The 3sσ level of ON¹⁴⁺ at R = 0.3 bohr

An electron in ℝ³ has H = −½Δ − 8/r_A − 7/r_B in atomic units, with A and B fixed 0.3 apart. In ξ = (r_A+r_B)/0.3 and η = (r_B−r_A)/0.3, 3sσ has axial angular momentum m = 0, 2 nodes in ξ and no node in η. We enclose the 3sσ eigenvalue E.

Bounds are rounded outwards (lower ones down, upper ones up). Gaps and percentages come from the printed numbers, unless stated otherwise.

At R = 0 the level is the 3s state of charge 15, at −25/2. At large R, 3sσ becomes A's n = 3 parabolic state with n₁ = 2, n₂ = 0, at −32/9.

With E = −(200/9)p², 2r_Ar_B(H−E) splits into
X = −∂(ξ²−1)∂ + p²(ξ²−1) − 4.5ξ on ξ > 1 and Y = −∂(1−η²)∂ + p²(1−η²) − 0.3η on |η| < 1.
Let α be X's third eigenvalue, and β Y's lowest. Both grow with p, and they cancel at the p of 3sσ. So any p and λ with α ≥ λ ≥ −β prove E ≥ −(200/9)p², and the reverse inequalities prove the reverse.

For a lower bound take p = 0.665 and λ = −0.25, and put ν = 4.5/2p = 450/133 and x = 1.33(ξ−1). Expand in Laguerre functions, f = e^(−x/2) Σ cₖLₖ(x). X is the diagonal 2.66(k+1/2) − ν(ν−1) − 4.5, plus D†D with D = x d/dx + x/2 − 317/133. D†D is a sum of squares that link neighbouring k. Dropping the squares that reach k ≥ 5 can only lower X + 0.25. It leaves a diagonal tail ≥ 2.31 and this form, exact in the proof and rounded here:
−10.98c₀² − 8.324c₁² − 5.664c₂² − 3.004c₃² − 0.3443c₄² + (2.383c₀ + c₁)² + (1.383c₁ + 2c₂)² + (0.3835c₂ + 3c₃)² + (−0.6165c₃ + 4c₄)².
Gaussian elimination, here and below on the exact form, gives the pivots −5.30 (c₀), −4.34 (c₁), 0.247 (c₂), 1.02 (c₃), 9.69 (c₄). Each negative one counts an eigenvalue under λ, and with 2 negative pivots, α ≥ −0.25.

On series Σ (2l+1)uₗPₗ(η) of Legendre polynomials, Y − 0.25 has the form Σ [(2l+1)(l²+l−0.55)uₗ² + 0.3(l+1)(uₗ−uₗ₊₁)² + 0.442225(l+1)(l+2)(uₗ−uₗ₊₂)²/(2l+3)]. Dropping the squares that reach l ≥ 4 leaves a tail ≥ 19.45 and this symmetric 4×4 band matrix:
l | diagonal | to l+1 | to l+2 | pivot
0 | 0.04482 | −0.3 | −0.2948 | 0.0448
1 | 5.781 | −0.6 | −0.5307 | 3.77
2 | 29.04 | −0.9 | – | 25.3
3 | 81.58 | – | – | 81.4
With no negative pivot, β ≥ 0.25 and E ≥ −(200/9)(0.665)² ≥ −9.83.

For an upper bound keep every square, but set the coefficients with k ≥ 5 or l ≥ 4 to zero, which can only raise α and β. At p = 0.66, λ = −0.3 and ν = 75/22, X + 0.3 gives
−11.09c₀² − 8.453c₁² − 5.813c₂² − 3.173c₃² − 0.5328c₄² + (2.409c₀ + c₁)² + (1.409c₁ + 2c₂)² + (0.4091c₂ + 3c₃)² + (−0.5909c₃ + 4c₄)² + (−1.591c₄)²,
with pivots −5.29 (c₀), −4.37 (c₁), 0.172 (c₂), −2.58 (c₃), 20.2 (c₄), so α < −0.3. Y − 0.3 gives Σ [(2l+1)(l²+l−0.6)uₗ² + 0.3(l+1)(uₗ−uₗ₊₁)² + 0.4356(l+1)(l+2)(uₗ−uₗ₊₂)²/(2l+3)], which is about −0.0096 at (u₀, u₁, u₂, u₃) = (1, 0, 0, 0). So β < 0.3 and E < −9.68.

Keeping N Laguerre and L Legendre terms, and tuning p, gives these bounds on E. The spreads are the distances between the two bounds on α, and on β, at the true p.
N | L | α spread | β spread | lower | upper | gap/(−E) | time
0 | 0 | – | – | −17.2 | none | – | 5 ms
4 | 2 | 0.4 | 0.3 | −10.22 | −9.76 | 4.7% | 7 ms
5 | 4 | 0.001 | 9×10⁻⁵ | −9.7781 | −9.7763 | 0.018% | 7 ms
6 | 4 | 0.0003 | 9×10⁻⁵ | −9.77786 | −9.77742 | 0.0045% | 7 ms
8 | 6 | 2×10⁻⁵ | 3×10⁻⁹ | −9.777682 | −9.777660 | 0.00023% | 6 ms
10 | 6 | 2×10⁻⁶ | 3×10⁻⁹ | −9.7776760 | −9.7776738 | 2.3×10⁻⁵% | 6 ms
13 | 6 | 9×10⁻⁸ | 3×10⁻⁹ | −9.77767531 | −9.77767519 | 1.2×10⁻⁶% | 7 ms
The first row, with no squares, solves 10p + 2.25/p − 5.0625/p² = 4.8. With long cuts but one whole group of squares omitted, the bound is −16.0 without D†D (64% too low), −10.13 without p²(1−η²) (3.6% too low) and −10.12 without 0.3(1−η) (3.5% too low).

Uncertified, the eigenfunctions of X and Y for 3sσ have ⟨ξ⟩ = 3.356, ⟨ξ²⟩ = 19.53, ⟨η⟩ = 0.109 and ⟨η²⟩ = 0.350. So ⟨1/r_A⟩ = (20/3)(3.356 + 0.109)/(19.53 − 0.350) = 1.20, ⟨1/r_B⟩ = (20/3)(3.356 − 0.109)/(19.53 − 0.350) = 1.13. Their unrounded values give ⟨−½Δ⟩ = 7.76 and, by the virial theorem, dE/dR = 6.7.

Changing the number of ξ nodes from 2, cuts that reach a gap of 0.01% before rounding give:
level | ξ, η nodes | p | N | L | E
1sσ | 0, 0 | 1.6 | 3 | 5 | [−59.160, −59.157]
2sσ | 1, 0 | 0.94 | 4 | 5 | [−19.687, −19.684]
3sσ | 2, 0 | 0.66 | 6 | 4 | [−9.7779, −9.7774]
4sσ | 3, 0 | 0.51 | 9 | 3 | [−5.8317, −5.8310]
5sσ | 4, 0 | 0.42 | 17 | 3 | [−3.8690, −3.8687]
Written as −225/(2(n−δ)²), their midpoints have the quantum defects δ ≈ −0.379, −0.391, −0.392, −0.392 and −0.392.